Which occupied and virtual blocks of T1 and T2 matter: 11 electrons in 8 orbitals of the radical cation of sulfine

CH₂OS⁺, the radical cation of sulfine (SMILES C=S=O). It lies in the xy plane. Bond lengths in Å: C–S 1.73; S–O 1.42; C–H4 1.08. We keep 11 electrons in 8 localized ROHF/cc-pVDZ orbitals of the doublet, and freeze the other 20. Filled in the mean field: 1 = sp(O), 2 = σ(C–H4), 3 = sp(S), 4 = p(O), 5 = πz(S–O). Half filled: 6 = pz(C) + pz(S) − pz(O). Empty: 7 = πz*(C–S), 8 = σ*(C–H4).

H = Σ h_pq E_pq + ½ Σ (pq|rs)(E_pq E_rs − δ_qr E_ps), where E_pq = a_p†a_q + b_p†b_q, and a and b annihilate up and down electrons. Our bounds are for this finite model, defined by these rounded integrals, with h_pq = h_qp, (pq|rs) = (qp|rs) = (rs|pq) and all others zero. Repulsion integrals under 6 were replaced by their mean field. All energies are in millihartree.
h11 = −5503, h22 = −3608, h33 = −4170, h44 = −5192, h55 = −4331, h66 = −4692, h77 = −3493, h88 = −2638, h12 = 3, h13 = 47, h14 = −1, h23 = −7, h24 = −26, h28 = −262, h34 = −69, h48 = 80, h56 = 647, h57 = 24, h67 = 378
(11|11) = 893, (11|22) = 158, (11|33) = 253, (11|44) = 714, (11|55) = 375, (11|66) = 591, (11|77) = 240, (11|88) = 158, (22|22) = 723, (22|33) = 227, (22|44) = 178, (22|55) = 247, (22|66) = 233, (22|77) = 440, (22|88) = 644, (33|33) = 609, (33|44) = 294, (33|55) = 397, (33|66) = 309, (33|77) = 312, (33|88) = 216, (44|44) = 748, (44|55) = 401, (44|66) = 562, (44|77) = 264, (44|88) = 178, (55|55) = 421, (55|66) = 401, (55|77) = 333, (55|88) = 237, (66|66) = 535, (66|77) = 310, (66|88) = 225, (77|77) = 473, (77|88) = 411, (88|88) = 642
(14|14) = 107, (15|15) = 22, (16|16) = 85, (17|17) = 8, (26|26) = 6, (27|27) = 36, (28|28) = 150, (35|35) = 48, (36|36) = 14, (37|37) = 28, (45|45) = 11, (46|46) = 26, (56|56) = 116, (57|57) = 61, (67|67) = 70, (78|78) = 21
(11|28) = 20, (11|48) = −28, (11|56) = −202, (11|57) = 23, (11|67) = −120, (22|14) = −6, (22|23) = −7, (22|24) = −11, (22|28) = 17, (22|48) = 13, (22|56) = 64, (22|57) = 69, (22|67) = 99, (33|14) = 6, (33|28) = 23, (33|56) = 47, (33|57) = −90, (33|67) = −47, (44|13) = −6, (44|24) = 7, (44|28) = 25, (44|34) = 9, (44|48) = −27, (44|56) = −175, (44|57) = 8, (44|67) = −103, (55|13) = −8, (55|24) = 6, (55|28) = 37, (55|48) = −7, (55|56) = −19, (55|57) = −42, (55|67) = −43, (66|28) = 36, (66|48) = −17, (66|56) = −130, (66|57) = 14, (66|67) = −76, (77|14) = −6, (77|28) = 95, (77|56) = 52, (77|57) = 44, (77|67) = 71, (88|14) = −6, (88|24) = −11, (88|28) = −24, (88|48) = 14, (88|56) = 57, (88|57) = 63, (88|67) = 89
(14|18) = −6, (15|16) = −43, (15|17) = 12, (16|17) = −26, (16|35) = −6, (25|27) = 11, (25|78) = 8, (26|27) = 15, (26|78) = 10, (27|58) = 7, (27|68) = 9, (27|78) = 24, (28|48) = −6, (28|56) = 13, (28|57) = 22, (28|67) = 28, (35|36) = 24, (35|37) = −36, (36|37) = −19, (45|46) = −15, (46|47) = −7, (48|56) = 11, (48|67) = 7, (56|57) = −16, (56|67) = 56, (57|67) = 38, (58|78) = 6, (68|78) = 8

We want the energy E of the lowest doublet to within 2, using only some blocks of the three-index conditions. A block takes each factor from one class of the mean field's orbitals: occupied (o), {1,2,3,4,5}; singly occupied (s), {6}; virtual (v), {7,8}. The variational 2-RDM (two-electron reduced density matrix) lower bound, or bootstrap, is a semidefinite program. Its unknowns are the one- and two-body moments (expectation values), and it minimizes ⟨H⟩ under conditions that the true state meets. The moments that it finds, the minimizer, need not be those of any state. They can be taken real, and averaged over spin rotations and the changes of orbitals' signs that leave H unchanged. For an open shell, averaging over rotations makes the program smaller but the bound weaker. We start with the sum rules ⟨N⟩ = 11, ⟨E_pq N⟩ = 11⟨E_pq⟩ and ⟨S²⟩ = ¾, and with ⟨O†O⟩ ≥ 0 for every O that removes two electrons (the P condition), adds two (Q) or moves one (G). At each step we try further conditions, shortlist them, and from that list keep the cheapest that meets the target, or else the cheapest that gains at least three quarters as much as the best. A new block can be a matrix of its own, or share one with other blocks, which adds the entries between them. If it joins the last matrix that we kept, we count only the rise in cost.

For orbital 1, say, α1 = a1†a1, β1 = b1†b1, α1′ = 1 − α1, n1 = E11, m1 = 2 − n1, S1 is its spin, and z1 and d1 project on zero and double occupation. A configuration lists the number of electrons in each orbital. The upper bound comes from a truncated configuration-interaction (CI) trial state, here multireference CISD (up to two electrons moved from 22222100 or 22221110), at −30401.22. Its main configurations, with their weights rounded down, are 22222100 90.1%, 22221110 4.1%, 22222010 3.1%, 22220120 0.79%, 20222102 0.62%, 22221020 0.18%. We build several such states with the help of full CI, which is affordable here, and pick one with a small error. Full CI also guides the search, by showing how much is left to gain. Numbers are computed in floating point unless they are called proved. Proved bounds are rounded outwards. Unproved energies and gains can be off by 1 in their last digit, as we round them so that they add up. Working uses the printed numbers, an expectation value given without working uses the unrounded moments, and a 0 may be a small number rounded.

Step 1. P, Q and G give −30410.28, which leaves a gap of 9.06. We show a few of the moments, rounded, in units of 10⁻⁴. We mostly pick ones that differ a lot from the trial state's, or that a test below depends on.
moment | meaning | trial state | minimizer
d7 | πz*(C–S) doubly occupied | 110 | 261
m4 | holes in p(O) | 5 | 158
m2m5 | holes in σ(C–H4) times holes in πz(S–O) | 17 | 274
m2n7 | holes in σ(C–H4) times electrons in πz*(C–S) | 59 | 421
m2n8 | holes in σ(C–H4) times electrons in σ*(C–H4) | 287 | 438
E76 | an electron from orbital 6 to πz*(C–S) | 1838 | 2029
E82² | a pair from σ(C–H4) to σ*(C–H4) | −1564 | −1849
Against the trial state, the minimizer changes the terms of H that move no electrons by +16.4. Among the others, it saves most on moving a pair from σ(C–H4) to σ*(C–H4) (−4.3), then an electron from orbital 6 to πz*(C–S) (−3.3), then a pair from πz(S–O) to πz*(C–S) (−2.3).

To find the numbered tests, we scan thousands of simple three-index inequalities at the minimizer, and pick a few that it breaks, favouring short ones with a large estimated gain.

Erdahl's T2 condition is ⟨O†O + OO†⟩ ≥ 0 for any sum O of products of a creator followed by two annihilators. The three-body terms cancel.
(1) This tests the amplitude for moving two electrons from p(O) and πz(S–O) to orbital 6 and σ*(C–H4) with the T2 operators u = a5†a2a8, v = b5†a2b8 and w = a6†a2a4, writing (u,v) for ⟨u†v + vu†⟩.
(u,u) = ⟨α2α5′α8 + α2′α5α8′⟩ = ⟨α2′ − α2′α5′ − α2′α8 + α5′α8⟩ = 129 − 68 − 112 + 32 = −19, which is already impossible
(v,v) = ⟨α2β5′β8 + α2′β5β8′⟩ = ⟨α2′ − α2′β5′ − α2′β8 + β5′β8⟩ = 129 − 69 − 107 + 32 = −15, which is already impossible
(w,w) = ⟨α2α4α6′ + α2′α4′α6⟩ = ⟨1 − α2′ − α4′ − α6 + α2′α4′ + α2′α6 + α4′α6⟩ = 10000 − 129 − 79 − 4895 + 50 + 74 + 61 = 5082
(u,v) = ⟨a5†b8†b5a8⟩ = −13
(u,w) = ⟨a6†a8†a5a4⟩ = 215
(v,w) = ⟨a6†b8†b5a4⟩ = 21
For O = 17u + 9v − w, (O,O) = 289(−19) + 81(−15) + 5082 + 306(−13) − 34(215) − 18(21) = −13290, which is impossible. The trial state gives 8031.

T1 is like T2, but for products of three annihilators.
(2) This tests the amplitude for moving an electron from σ(C–H4) to σ*(C–H4) with the T1 operators u = a2b7a8, v = a2b6a8 and w = a2b2a7.
(u,u) = ⟨α2β7α8 + α2′β7′α8′⟩ = ⟨α2′ − α2′β7 − α2′α8 + β7α8⟩ = 129 − 111 − 112 + 74 = −20, which is already impossible
(v,v) = ⟨α2β6α8 + α2′β6′α8′⟩ = ⟨α2′ − α2′β6 − α2′α8 + β6α8⟩ = 129 − 87 − 112 + 58 = −12, which is already impossible
(w,w) = ⟨α2β2α7 + α2′β2′α7′⟩ = ⟨α7 + α2′β2′ − α2′α7 − β2′α7⟩ = 595 + 116 − 99 − 111 = 501
(u,v) = ⟨−b7†b6α2′ + b7†b6α8⟩ = −(−7) + (−12) = −5
(u,w) = ⟨a8†b7†b2a7⟩ = −71
(v,w) = ⟨a8†b6†b2a7⟩ = −27
For O = 6u + 3v + w, (O,O) = 36(−20) + 9(−12) + 501 + 36(−5) + 12(−71) + 6(−27) = −1521, which is impossible. The trial state gives 410.

A condition's cost is its number of Lagrange multipliers: one for an equation or inequality, and r(r + 1)/2 for each spin block with r rows, which makes 6304 for P, Q and G. Its least eigenvalue is that of its matrix at the current minimizer, in the moments' units, with a row for each distinct product of operators. Its gain is the rise in the bound when we add it and solve again.
condition | cost | least eigenvalue | gain
T1 on ooo | 875 | 9382 | 0.00
T1 on oos | 380 | 4500 | 0.00
T1 on oov | 1485 | −27 | 0.12
T1 on oss | 15 | 70 | 0.00
T1 on osv | 265 | −38 | 0.49
T1 on ovv | 225 | −38 | 0.54
T1 on ssv | 3 | 277 | 0.00
T1 on svv | 11 | 4667 | 0.00
T1 on vvv | 3 | 9096 | 0.00
T2 on o†oo | 9150 | −40 | 0.16
T2 on o†os | 1600 | −23 | 0.10
T2 on o†ov | 6325 | −35 | 0.54
T2 on o†ss | 15 | 383 | 0.00
T2 on o†sv | 265 | 4682 | 0.00
T2 on o†vv | 225 | 9073 | 0.00
T2 on s†oo | 380 | 4857 | 0.00
T2 on s†os | 70 | 4542 | 0.00
T2 on s†ov | 265 | −18 | 0.06
T2 on s†ss | 1 | 4895 | 0.00
T2 on s†sv | 13 | 4588 | 0.00
T2 on s†vv | 11 | 4572 | 0.00
T2 on v†oo | 1485 | 9218 | 0.00
T2 on v†os | 265 | 4503 | 0.00
T2 on v†ov | 1030 | −14 | 0.04
T2 on v†ss | 3 | 151 | 0.00
T2 on v†sv | 46 | −21 | 0.05
T2 on v†vv | 39 | 6.9 | 0.00
We keep T1 on ovv, and the gap falls to 8.52.

Step 2.
moment | meaning | trial state | minimizer
d7 | πz*(C–S) doubly occupied | 110 | 237
m4 | holes in p(O) | 5 | 118
m2n7 | holes in σ(C–H4) times electrons in πz*(C–S) | 59 | 388
S6·S7 | spin correlation of orbital 6 and πz*(C–S) | −141 | −224
E76 | an electron from orbital 6 to πz*(C–S) | 1838 | 2117

(3) This tests the amplitude for moving an electron from orbital 6 to πz*(C–S) with the T2 operators u = b7†a6a7, v = b6†a6a7 and w = b5†a6a7.
(u,u) = ⟨α6α7β7′ + α6′α7′β7⟩ = ⟨β7 + α6α7 − α6β7 − α7β7⟩ = 216
(v,v) = ⟨α6β6′α7 + α6′β6α7′⟩ = ⟨β6 − α6β6 + α6α7 − β6α7⟩ = 4570
(w,w) = ⟨β5′α6α7 + β5α6′α7′⟩ = ⟨1 − β5′ − α6 − α7 + β5′α6 + β5′α7 + α6α7⟩ = 4734
(u,v) = ⟨b7†b6 − b7†b6α6 − b7†b6α7⟩ = 1001
(u,w) = ⟨b7†b5 − b7†b5α6 − b7†b5α7⟩ = 565
(v,w) = ⟨b6†b5 − b6†b5α6 − b6†b5α7⟩ = −135
For O = 9u − 2v − w, (O,O) = 81(216) + 4(4570) + 4734 − 36(1001) − 18(565) + 4(−135) = −6236, which is impossible. The trial state gives 6085.

(4) This tests the amplitude for moving an electron from σ(C–H4) to σ*(C–H4) with the T1 operators u = a2b6a8, v = a2b7a8 and w = a2b2a7.
(u,u) = ⟨α2β6α8 + α2′β6′α8′⟩ = ⟨α2′ − α2′β6 − α2′α8 + β6α8⟩ = 128 − 79 − 108 + 48 = −11, which is already impossible
(v,v) = ⟨α2β7α8 + α2′β7′α8′⟩ = ⟨α2′ − α2′β7 − α2′α8 + β7α8⟩ = 128 − 98 − 108 + 82 = 4
(w,w) = ⟨α2β2α7 + α2′β2′α7′⟩ = ⟨α7 + α2′β2′ − α2′α7 − β2′α7⟩ = 603 + 115 − 96 − 98 = 524
(u,v) = ⟨−b7†b6α2′ + b7†b6α8⟩ = −6 + (−7) = −13
(u,w) = ⟨a8†b6†b2a7⟩ = −29
(v,w) = ⟨a8†b7†b2a7⟩ = −82
For O = 4u + 4v + w, (O,O) = 16(−11) + 16(4) + 524 + 32(−13) + 8(−29) + 8(−82) = −892, which is impossible. The trial state gives 412.

From here on we list a block on its own only if its least eigenvalue is negative, and among the six lowest for single blocks. We try only a few shared matrices: up to five that add a block to the last matrix that we kept and, from step 3, up to two that pair new blocks of the other type, T1 or T2. Where there are more to choose from, we compare their least eigenvalues, and favour low ones. We solve with 31 conditions, and list 11.
condition | cost | least eigenvalue | gain
T1 on oov | 1485 | −23 | 0.14
T1 on osv | 265 | −38 | 0.51
T2 on o†oo | 9150 | −27 | 0.11
T2 on o†ov | 6325 | −20 | 0.14
T2 on s†ov | 265 | −21 | 0.07
T2 on v†sv | 46 | −24 | 0.06
T1 on ovv and ooo in one matrix | 1725 | −17 | 0.06
T1 on ovv and oos in one matrix | 930 | −27 | 0.42
T1 on ovv and oov in one matrix | 2585 | −37 | 0.92
T1 on ovv and osv in one matrix | 715 | −38 | 0.90
T1 on ovv and vvv in one matrix | 43 | −2.5 | 0.00
We keep T1 on ovv and osv in one matrix, and the gap falls to 7.62.

Step 3.
moment | meaning | trial state | minimizer
z5 | πz(S–O) empty | 99 | 192
m2n7 | holes in σ(C–H4) times electrons in πz*(C–S) | 59 | 375
m2n8 | holes in σ(C–H4) times electrons in σ*(C–H4) | 287 | 408
n7n8 | electrons in πz*(C–S) times electrons in σ*(C–H4) | 31 | 324
E82² | a pair from σ(C–H4) to σ*(C–H4) | −1564 | −1754

(5) This tests the amplitude for moving an electron from πz(S–O) to orbital 6 with the T2 operators u = b5†a5a6, v = b5†a6a7 and w = b6†a5a6.
(u,u) = ⟨α5β5′α6 + α5′β5α6′⟩ = ⟨α5′ − α5′β5′ − α5′α6 + β5′α6⟩ = 26
(v,v) = ⟨β5′α6α7 + β5α6′α7′⟩ = ⟨1 − β5′ − α6 − α7 + β5′α6 + β5′α7 + α6α7⟩ = 4763
(w,w) = ⟨α5α6β6′ + α5′α6′β6⟩ = ⟨α6 − α5′α6 + α5′β6 − α6β6⟩ = 4543
(u,v) = ⟨a7†a5 − a7†a5β5′ − a7†a5α6⟩ = −316
(u,w) = ⟨b6†b5α5′ − b6†b5α6⟩ = 350
(v,w) = ⟨a7†b6†b5a5⟩ = 538
For O = 12u + v − w, (O,O) = 144(26) + 4763 + 4543 + 24(−316) − 24(350) − 2(538) = −4010, which is impossible. The trial state gives 4592.

(6) This tests the amplitude for moving a pair from σ(C–H4) to πz*(C–S) with the T1 operators u = a2b2a8, v = a6b6a8 and w = a7b7a8.
(u,u) = ⟨α2β2α8 + α2′β2′α8′⟩ = ⟨α8 + α2′β2′ − α2′α8 − β2′α8⟩ = 106 + 106 − 104 − 100 = 8
(v,v) = ⟨α6β6α8 + α6′β6′α8′⟩ = ⟨1 − α6 − β6 − α8 + α6β6 + α6α8 + β6α8⟩ = 10000 − 4853 − 4853 − 106 + 134 + 65 + 62 = 449
(w,w) = ⟨α7β7α8 + α7′β7′α8′⟩ = ⟨1 − α7 − β7 − α8 + α7β7 + α7α8 + β7α8⟩ = 10000 − 624 − 624 − 106 + 207 + 78 + 84 = 9015
(u,v) = ⟨a6†b6†b2a2⟩ = 57
(u,w) = ⟨a7†b7†b2a2⟩ = −423
(v,w) = ⟨a7†b7†b6a6⟩ = 4
For O = 20u − 2v + w, (O,O) = 400(8) + 4(449) + 9015 − 80(57) + 40(−423) − 4(4) = −7485, which is impossible. The trial state gives 2675.

We solve with 32 conditions, and list 11.
condition | cost | least eigenvalue | gain
T1 on oov | 1485 | −15 | 0.03
T2 on o†oo | 9150 | −6.3 | 0.02
T2 on o†os | 1600 | −2.4 | 0.00
T2 on o†ov | 6325 | −7.7 | 0.03
T1 on ovv, osv and ooo in one matrix | 2625 | −26 | 0.25
T1 on ovv, osv and oos in one matrix | 1530 | −38 | 1.06
T1 on ovv, osv and oov in one matrix | 3785 | −51 | 2.31
T1 on ovv, osv and oss in one matrix | 215 | −0.60 | 0.00
T1 on ovv, osv and vvv in one matrix | 83 | −15 | 0.16
T2 on o†oo and o†vv in one matrix | 12125 | −28 | 0.19
T2 on o†ov and v†oo in one matrix | 13810 | −25 | 0.18
We keep T1 on ovv, osv and oov in one matrix, and the gap falls to 5.31.

Step 4.
moment | meaning | trial state | minimizer
m4 | holes in p(O) | 5 | 96
m2n7 | holes in σ(C–H4) times electrons in πz*(C–S) | 59 | 258
m2n8 | holes in σ(C–H4) times electrons in σ*(C–H4) | 287 | 363
E76 | an electron from orbital 6 to πz*(C–S) | 1838 | 2012
E72² | a pair from σ(C–H4) to πz*(C–S) | −477 | −840
Against the trial state, the minimizer changes the terms of H that move no electrons by +11.4. Among the others, it saves most on moving an electron from orbital 6 to πz*(C–S) (−2.0), then a pair from σ(C–H4) to σ*(C–H4) (−1.9), then an electron from πz(S–O) to orbital 6 (−1.6).

(7) This tests the amplitude for moving a pair from σ(C–H4) to πz*(C–S) with the T1 operators u = a2b2a8, v = a5b5a8 and w = a7b7a8.
(u,u) = ⟨α2β2α8 + α2′β2′α8′⟩ = ⟨α8 + α2′β2′ − α2′α8 − β2′α8⟩ = 96 + 98 − 94 − 87 = 13
(v,v) = ⟨α5β5α8 + α5′β5′α8′⟩ = ⟨α8 + α5′β5′ − α5′α8 − β5′α8⟩ = 96 + 157 − 21 − 23 = 209
(w,w) = ⟨α7β7α8 + α7′β7′α8′⟩ = ⟨1 − α7 − β7 − α8 + α7β7 + α7α8 + β7α8⟩ = 10000 − 591 − 591 − 96 + 183 + 38 + 50 = 8993
(u,v) = ⟨a5†b5†b2a2⟩ = 19
(u,w) = ⟨a7†b7†b2a2⟩ = −420
(v,w) = ⟨a7†b7†b5a5⟩ = −936
For O = 17u + 3v + w, (O,O) = 289(13) + 9(209) + 8993 + 102(19) + 34(−420) + 6(−936) = −3327, which is impossible. The trial state gives 1702.

We solve with 31 conditions, and list 10.
condition | cost | least eigenvalue | gain
T2 on o†oo | 9150 | −2.5 | 0.02
T2 on o†os | 1600 | −1.8 | 0.02
T2 on o†ov | 6325 | −1.5 | 0.01
T1 on ovv, osv, oov and ooo in one matrix | 4825 | −17 | 0.47
T1 on ovv, osv, oov and oos in one matrix | 2980 | −15 | 0.36
T1 on ovv, osv, oov and oss in one matrix | 465 | −6.1 | 0.09
T1 on ovv, osv, oov and svv in one matrix | 406 | −4.1 | 0.07
T1 on ovv, osv, oov and vvv in one matrix | 183 | −21 | 0.83
T2 on o†oo and o†vv in one matrix | 12125 | −16 | 0.06
T2 on o†os and o†sv in one matrix | 3115 | −13 | 0.04
We keep T1 on ovv, osv, oov and vvv in one matrix, and the gap falls to 4.48.

Step 5.
moment | meaning | trial state | minimizer
m4 | holes in p(O) | 5 | 88
n7 | electrons in πz*(C–S) | 1012 | 1168
z5 | πz(S–O) empty | 99 | 149
S5·S6 | spin correlation of πz(S–O) and orbital 6 | −271 | −280
E82² | a pair from σ(C–H4) to σ*(C–H4) | −1564 | −1689

(8) This tests the amplitude for moving an electron from πz(S–O) to πz*(C–S) with the T2 operators u = b5†a5a6, v = b5†a6a7 and w = b7†a5a6.
(u,u) = ⟨α5β5′α6 + α5′β5α6′⟩ = ⟨α5′ − α5′β5′ − α5′α6 + β5′α6⟩ = 13
(v,v) = ⟨β5′α6α7 + β5α6′α7′⟩ = ⟨1 − β5′ − α6 − α7 + β5′α6 + β5′α7 + α6α7⟩ = 4749
(w,w) = ⟨α5α6β7′ + α5′α6′β7⟩ = ⟨α6 − α5′α6 + α5′β7 − α6β7⟩ = 4568
(u,v) = ⟨a7†a5 − a7†a5β5′ − a7†a5α6⟩ = −313
(u,w) = ⟨b7†b5α5′ − b7†b5α6⟩ = 277
(v,w) = ⟨a7†b7†b5a5⟩ = −940
For O = 18u + v − w, (O,O) = 324(13) + 4749 + 4568 + 36(−313) − 36(277) − 2(−940) = −5831, which is impossible. The trial state gives 5791.

We solve with 30 conditions, and list 10.
condition | cost | least eigenvalue | gain
T2 on o†oo | 9150 | −2.2 | 0.01
T2 on o†os | 1600 | −1.7 | 0.01
T2 on o†ov | 6325 | −1.7 | 0.01
T1 on ovv, osv, oov, vvv and ooo in one matrix | 4905 | −17 | 0.34
T1 on ovv, osv, oov, vvv and oos in one matrix | 3030 | −14 | 0.31
T1 on ovv, osv, oov, vvv and oss in one matrix | 475 | −5.3 | 0.06
T1 on ovv, osv, oov, vvv and ssv in one matrix | 187 | −1.1 | 0.02
T1 on ovv, osv, oov, vvv and svv in one matrix | 414 | −5.4 | 0.09
T2 on o†ov and v†oo in one matrix | 13810 | −14 | 0.05
T2 on o†oo and o†vv in one matrix | 12125 | −13 | 0.04
We keep T1 on ovv, osv, oov, vvv and oos in one matrix, and the gap falls to 4.17.

Step 6. The unit is now 10⁻⁵.
moment | meaning | trial state | minimizer
m4 | holes in p(O) | 46 | 755
n7 | electrons in πz*(C–S) | 10115 | 11744
z1 | sp(O) empty | 34 | 45
S1·S5 | spin correlation of sp(O) and πz(S–O) | 0 | 9
E65 | an electron from πz(S–O) to orbital 6 | −7947 | −9450

T2′ extends T2 by letting each of its two squares add its own single annihilators, on any of the same orbitals, to O.
(9) This tests the spins and occupations of sp(O) and πz(S–O) with the T2′ operators u = b1†a1b5, v = α1′a5 and w = β1′a5.
(u,u) = ⟨α1β1′β5 + α1′β1β5′⟩ = ⟨β1′ − α1′β1′ + α1′β5′ − β1′β5′⟩ = 46 − 45 + 9 − 15 = −5, which is already impossible
(v,v) = ⟨α1′α5 + α1′α5′⟩ = ⟨α1′⟩ = 46
(w,w) = ⟨β1′α5 + β1′α5′⟩ = ⟨β1′⟩ = 46
(u,v) = ⟨−a1†b5†b1a5⟩ = 6
(u,w) = ⟨a1†b5†b1a5⟩ = −6
(v,w) = ⟨α1′β1′⟩ = 45
For O = 2u − v + w, (O,O) = 4(−5) + 46 + 46 − 4(6) + 4(−6) − 2(45) = −66, which is impossible. The trial state gives 0.4.

We solve with 28 conditions, and list 11.
condition | cost | least eigenvalue | gain
T2 on o†oo | 9150 | −34 | 0.03
T2 on o†os | 1600 | −18 | 0.02
T2 on o†ov | 6325 | −17 | 0.02
T2 on s†ov | 265 | −15 | 0.00
T2 on v†sv | 46 | −4.6 | 0.00
T1 on ovv, osv, oov, vvv, oos and ooo in one matrix | 6005 | −156 | 0.44
T1 on ovv, osv, oov, vvv, oos and oss in one matrix | 600 | −169 | 0.22
T1 on ovv, osv, oov, vvv, oos and ssv in one matrix | 237 | −21 | 0.05
T1 on ovv, osv, oov, vvv, oos and svv in one matrix | 524 | −70 | 0.18
T2 on o†ov and v†oo in one matrix | 13810 | −84 | 0.04
T2 on s†ov and v†ov in one matrix | 2295 | −73 | 0.02
We keep T1 on ovv, osv, oov, vvv, oos and ooo in one matrix, and the gap falls to 3.73.

Step 7.
moment | meaning | trial state | minimizer
m4 | holes in p(O) | 46 | 850
n7 | electrons in πz*(C–S) | 10115 | 11771
z1 | sp(O) empty | 34 | 45
E65 | an electron from πz(S–O) to orbital 6 | −7947 | −9363
E61E15 | electrons from sp(O) to orbital 6 and from πz(S–O) to sp(O) | −3 | −29
Against the trial state, the minimizer changes the terms of H that move no electrons by +10.9. Among the others, it saves most on moving an electron from πz(S–O) to orbital 6 (−2.4), then a pair from σ(C–H4) to σ*(C–H4) (−1.9), then an electron from orbital 6 to πz*(C–S) (−1.8).

(10) This tests the amplitude for moving an electron from πz(S–O) to orbital 6 with the T2 operators u = b1†a1b5 and v = b1†a1b6.
(u,u) = ⟨α1β1′β5 + α1′β1β5′⟩ = ⟨β1′ − α1′β1′ + α1′β5′ − β1′β5′⟩ = 45 − 45 + 8 − 14 = −6, which is already impossible
(v,v) = ⟨α1β1′β6 + α1′β1β6′⟩ = ⟨α1′ − α1′β1′ − α1′β6 + β1′β6⟩ = 45 − 45 − 41 + 38 = −3, which is already impossible
(u,v) = ⟨−b6†b5α1′ + b6†b5β1′⟩ = −(−5) + (−10) = −5
For O = u + v, (O,O) = −6 + (−3) + 2(−5) = −19, which is impossible. The trial state gives 0.1.

We solve with 26 conditions, and list 9.
condition | cost | least eigenvalue | gain
T2 on o†oo | 9150 | −35 | 0.02
T2 on o†os | 1600 | −20 | 0.01
T2 on o†ov | 6325 | −17 | 0.01
T2 on s†ov | 265 | −6.4 | 0.00
T1 on ovv, osv, oov, vvv, oos, ooo and oss in one matrix | 800 | −230 | 0.34
T1 on ovv, osv, oov, vvv, oos, ooo and ssv in one matrix | 317 | −26 | 0.04
T1 on ovv, osv, oov, vvv, oos, ooo and svv in one matrix | 694 | −51 | 0.13
T2 on s†ov and v†ov in one matrix | 2295 | −56 | 0.01
T2 on o†os and o†ov in one matrix | 14175 | −41 | 0.02
We keep T1 on ovv, osv, oov, vvv, oos, ooo and oss in one matrix, and the gap falls to 3.39.

We stop here, at our limit of seven steps.

These seven additions cost 14743, and fall short of the target. For comparison, P, Q and G would leave 3.13 with all of T1 at a cost of 15792, or 0.97 with all of T2′ at a cost of 164856.

For the member of the multiplet with Sz = S, which S₊ annihilates, instead of the average over rotations, P, Q and G alone would cost 18200 and leave an energy gap of 3.56.

For the conditions that we kept, the Lagrange multipliers write H as a constant plus terms with nonnegative expectation values (a sum-of-squares certificate, too long to print). Rounding them and the trial state, checking in exact arithmetic and rounding the result outwards proves −30404.62 ≤ E ≤ −30401.22.
Evaluating the certificate in the trial state shows where the remaining gap is, rounded so as to add up: 0.21 in P, 0.44 in Q, 1.69 in G and 1.05 in T1 on ovv, osv, oov, vvv, oos, ooo and oss in one matrix. Full CI gives −30402.06, so 0.84 of the gap is the trial state's own error.